An angle-dependent inverse-square term in two dimensions

(a) In polar coordinates in two dimensions, let K = −∇² − 4/r + V(θ)/r² with V = 2 + (1/10) cos θ (ħ²/2m = 1). Decide whether K is bounded below among states odd in θ, and if so enclose its lowest energy E₀ there.
(b) As in (a), with V = 2 + (1/2) cos θ.
(c) As in (a), with V = 2 + cos θ.

Bounds are rounded outwards (lower ones down, upper ones up). Gaps and percentages come from the rounded numbers as printed.

(a) Let Λ be the lowest level among states odd in θ of the angular operator H = −d²/dθ² + V. The radial problem has Λ/r², so by Hardy's inequality K is bounded below in this sector if Λ > 0, and not if Λ < 0. Writing ψ = f(θ) sin θ turns H into −Δ + V on f, where Δf = f″ + 2f′ cot θ, with weight sin²θ, and V gains the constant 1. With c = cos θ ∈ [−1, 1] and the constant 1 included, V = c/10 + 3.

For real W(θ), integrating ‖f′ + Wf‖² by parts gives H = A†A + U, with A = d/dθ + W and U = V + div W − W², where div W = W′ + 2W cot θ. As A†A ≥ 0, Λ ≥ inf U, and a number lies under U if the difference can be written with no negative term. With W = a sin θ, U = a²c² + (3a + 1/10)c + 3 − a², and inf U is largest near a = −0.0333. For W = −(1/30) sin θ,
  div W = −c/10 and W² = 1/900 − c²/900
  U = c²/900 + 2699/900
  U − 2699/900 = c²/900 ≥ 0
so Λ ≥ 2699/900 > 2.998888.

Take f = 1 − c/20, so that f′ = (1/20) sin θ. Averaging over the normalized measure, ⟨cⁿ⁺²⟩/⟨cⁿ⟩ = (n + 1)/(n + 4) and odd moments vanish, so ⟨c²⟩ = 1/4. Then
  norm = ⟨c²/400 − c/10 + 1⟩ = 1/1600 + 1 = 1601/1600
  kinetic = ⟨−c²/400 + 1/400⟩ = −1/1600 + 1/400 = 3/1600
  potential = ⟨c³/4000 − c²/400 − c/5 + 3⟩ = −1/1600 + 3 = 4799/1600
and Λ ≤ (3/1600 + 4799/1600)/(1601/1600) = 4802/1601 < 2.999376.

So K is bounded below in this sector. Its Friedrichs extension has E₀ = −16/(1 + 2√Λ)², which increases with Λ: E₀ ≥ −16/(1 + 2√(2699/900))² > −0.803114 and E₀ ≤ −16/(1 + 2√(4802/1601))² < −0.803011.

So −0.803114 ≤ E₀ ≤ −0.803011, a gap of 0.013% of the binding energy. Numerically (uncertified) E₀ ≈ −0.8030553. On the same scale the lower bound misses it by 0.0073%, and the upper by 0.0055%.

(b) With c = cos θ ∈ [−1, 1] and the constant 1 included, V = c/2 + 3.

With W = a sin θ, U = a²c² + (3a + 1/2)c + 3 − a², and inf U is largest near a = −0.165. For W = −(1/6) sin θ,
  div W = −c/2 and W² = 1/36 − c²/36
  U = c²/36 + 107/36
  U − 107/36 = c²/36 ≥ 0
so Λ ≥ 107/36 > 2.972222.

Take f = 1 − c/6, so that f′ = (1/6) sin θ. Averaging over the normalized measure, ⟨cⁿ⁺²⟩/⟨cⁿ⟩ = (n + 1)/(n + 4) and odd moments vanish, so ⟨c²⟩ = 1/4. Then
  norm = ⟨c²/36 − c/3 + 1⟩ = 1/144 + 1 = 145/144
  kinetic = ⟨−c²/36 + 1/36⟩ = −1/144 + 1/36 = 1/48
  potential = ⟨c³/72 − c²/12 − c/2 + 3⟩ = −1/48 + 3 = 143/48
and Λ ≤ (1/48 + 143/48)/(145/144) = 432/145 < 2.979311.

So K is bounded below in this sector. Its Friedrichs extension has E₀ = −16/(1 + 2√Λ)², which increases with Λ: E₀ ≥ −16/(1 + 2√(107/36))² > −0.808696 and E₀ ≤ −16/(1 + 2√(432/145))² < −0.807203.

So −0.808696 ≤ E₀ ≤ −0.807203, a gap of 0.18% of the binding energy. Numerically (uncertified) E₀ ≈ −0.8072151. On the same scale the lower bound misses it by 0.18%, and the upper by 0.0015%.

(c) With c = cos θ ∈ [−1, 1] and the constant 1 included, V = c + 3.

With W = a sin θ, U = a²c² + (3a + 1)c + 3 − a², and inf U is largest near a = −0.319. For W = −(1/3) sin θ,
  div W = −c and W² = 1/9 − c²/9
  U = c²/9 + 26/9
  U − 26/9 = c²/9 ≥ 0
so Λ ≥ 26/9 > 2.8888.

Take f = 1 − c/3, so that f′ = (1/3) sin θ. Averaging over the normalized measure, ⟨cⁿ⁺²⟩/⟨cⁿ⟩ = (n + 1)/(n + 4) and odd moments vanish, so ⟨c²⟩ = 1/4. Then
  norm = ⟨c²/9 − 2c/3 + 1⟩ = 1/36 + 1 = 37/36
  kinetic = ⟨−c²/9 + 1/9⟩ = −1/36 + 1/9 = 1/12
  potential = ⟨c³/9 − c²/3 − c + 3⟩ = −1/12 + 3 = 35/12
and Λ ≤ (1/12 + 35/12)/(37/36) = 108/37 < 2.9190.

So K is bounded below in this sector. Its Friedrichs extension has E₀ = −16/(1 + 2√Λ)², which increases with Λ: E₀ ≥ −16/(1 + 2√(26/9))² > −0.8267 and E₀ ≤ −16/(1 + 2√(108/37))² < −0.8201.

So −0.8267 ≤ E₀ ≤ −0.8201, a gap of 0.80% of the binding energy. Numerically (uncertified) E₀ ≈ −0.82030. On the same scale the lower bound misses it by 0.78%, and the upper by 0.024%.